Closed-walk bounds for the Γ-matrix Kitaev model on the maple-leaf lattice with the diameters of its hexagons, K = (1, 1, 1, 1)

Eight-level systems, each with seven anticommuting Hermitian matrices Γ that square to 1, sit on the infinite maple-leaf lattice with the diameters of its hexagons. Its 2D cell has six sites (A1 to A6), and A4(1,1) is A4 shifted by (1,1) cells. Each cell's 18 bonds form four symmetry classes:
class 1, K₁ = 1: A1–A3, A1–A6, A2–A4, A2–A5, A3–A6, A4–A5 (making triangles)
class 2, K₂ = 1: A1–A2, A3–A4(1,1), A5–A6(0,−1) (making dimers)
class 3, K₃ = 1: A1–A4(1,1), A1–A5, A2–A3(−1,−1), A2–A6, A3–A5(0,1), A4–A6(0,−1) (making hexagons)
class 4, K₄ = 1: A1–A2(1,0), A3–A4(1,2), A5–A6(1,0) (diameters, making dimers)
A site uses a different Γ for each of its bonds in H = Σ K ΓᵢΓⱼ. Bound the ground-state energy per site, e, without assuming a flux sector.

Bounds are rounded outwards (lower ones down, upper ones up), and any percentage after “over” down. Gaps come from the printed bounds.

Kitaev's mapping turns H into free Majorana fermions with conserved bond signs uᵢⱼ = −uⱼᵢ = ±1. For the best signs, e = −⟨|ε|⟩/2, averaged over the eigenvalues ε of Mᵢⱼ = iKuᵢⱼ. Row sums show |ε| ≤ 6. The moments μₙ = ⟨εⁿ⟩ count closed walks, and odd loops cancel against their reverses. Let w₁, w₂, w₃, w₄ be the mean product of iu around these loops, from −1 (π flux) to 1:
w₁: A1–A2–A6–A3, six squares a cell
w₂: A1–A5–A3(0,−1)–A2(1,0), six squares a cell
w₃: A1–A5–A6(1,0)–A2(1,0), three squares a cell
w₄: A1–A5–A2–A6, three squares a cell
With ΣK² = 6 at A1,
  μ₂ = 6
  μ₄ = 66 + 8w₁ + 8w₂ + 4w₃ + 4w₄
  μ₆ = 868 + 228w₁ + 240w₂ + 120w₃ + 114w₄ + 208v
where −1 ≤ v ≤ 1 averages the 104 further loops a cell that 6 steps can trace.

Cauchy–Schwarz gives e ≥ −√μ₂/2 ≥ −1.2248. An even polynomial that touches t = |ε| from above at 2 and 4 uses more:
  2816 + 1200t² − 48t⁴ + t⁶ − 3456t = (t − 2)²(t − 4)²(44 + 12t + t²) ≥ 0.
Averaging gives 3456⟨|ε|⟩ ≤ 7716 − 156w₁ − 144w₂ − 72w₃ − 78w₄ + 208v, which is at most 8374, at w₁ = −1, w₂ = −1, w₃ = −1, w₄ = −1 and v = 1. So e ≥ −4187/3456 > −1.2116.

For a trial sector, take u = 1 along each bond as listed, but −1 on A1–A4(1,1), A2–A6, A4–A6(0,−1) and A5–A6(1,0), repeated in every cell. Then w₁ = −1, w₂ = −1, w₃ = 1 and w₄ = −1, and this sector has μ₄ = 50 and μ₆ = 510. Hölder's inequality gives e ≤ −√(μ₂³/μ₄)/2 ≤ −1.0392, and polynomials under |ε| of degree 8 and 60 give −1.1505 and −1.1680. An uncertified band sum is −1.1680.

Any even polynomial above |ε| on [0, 6] bounds e from below once every loop is given its worst flux. A linear program picks one of each degree, and Sturm's theorem checks it. The last two columns describe the uncertified optimum, and like the gap they use the loop relations.
degree | loop types | e ≥ | with loop relations | relative gap to −1.1680 | touches at t | w₁, w₂, w₃, w₄
2 | 0 | −1.2248 | −1.2248 | 4.9% | 2.4 | –
4 | 4 | −1.2161 | −1.2041 | 3.1% | 2.4, 6.0 | −1, 0, −1, −1
6 | 25 | −1.2087 | −1.1720 | 0.34% | 1.9, 3.4 | −1, −1, 1, −1
8 | 203 | −1.2087 | −1.1712 | 0.27% | 1.8, 3.4, 6.0 | −1, −1, 1, −1
Two loops of type 2 merge into one of type 3, whose sign is their product. That relation requires −2w₂ − w₃ ≤ 1. Without the relations, the optimum at degree 4 has w₂ = −1 and w₃ = −1, which makes the left side 3.

The best lower bound is the table's entry for degree 8 with loop relations, from a separate polynomial that isn't printed. So −1.1712 ≤ e ≤ −1.1680. At degree 8 with the loop relations, w₁ ≥ −0.88 would force e ≥ −1.1679, so over 94% of those squares have π flux; and w₂ ≥ −0.7 would force e ≥ −1.1678, so over 85% of those squares have π flux; and w₃ ≤ 0.41 would force e ≥ −1.1679, so over 70% of those squares have zero flux. Only w₁, w₂ and w₃ were tested in this way.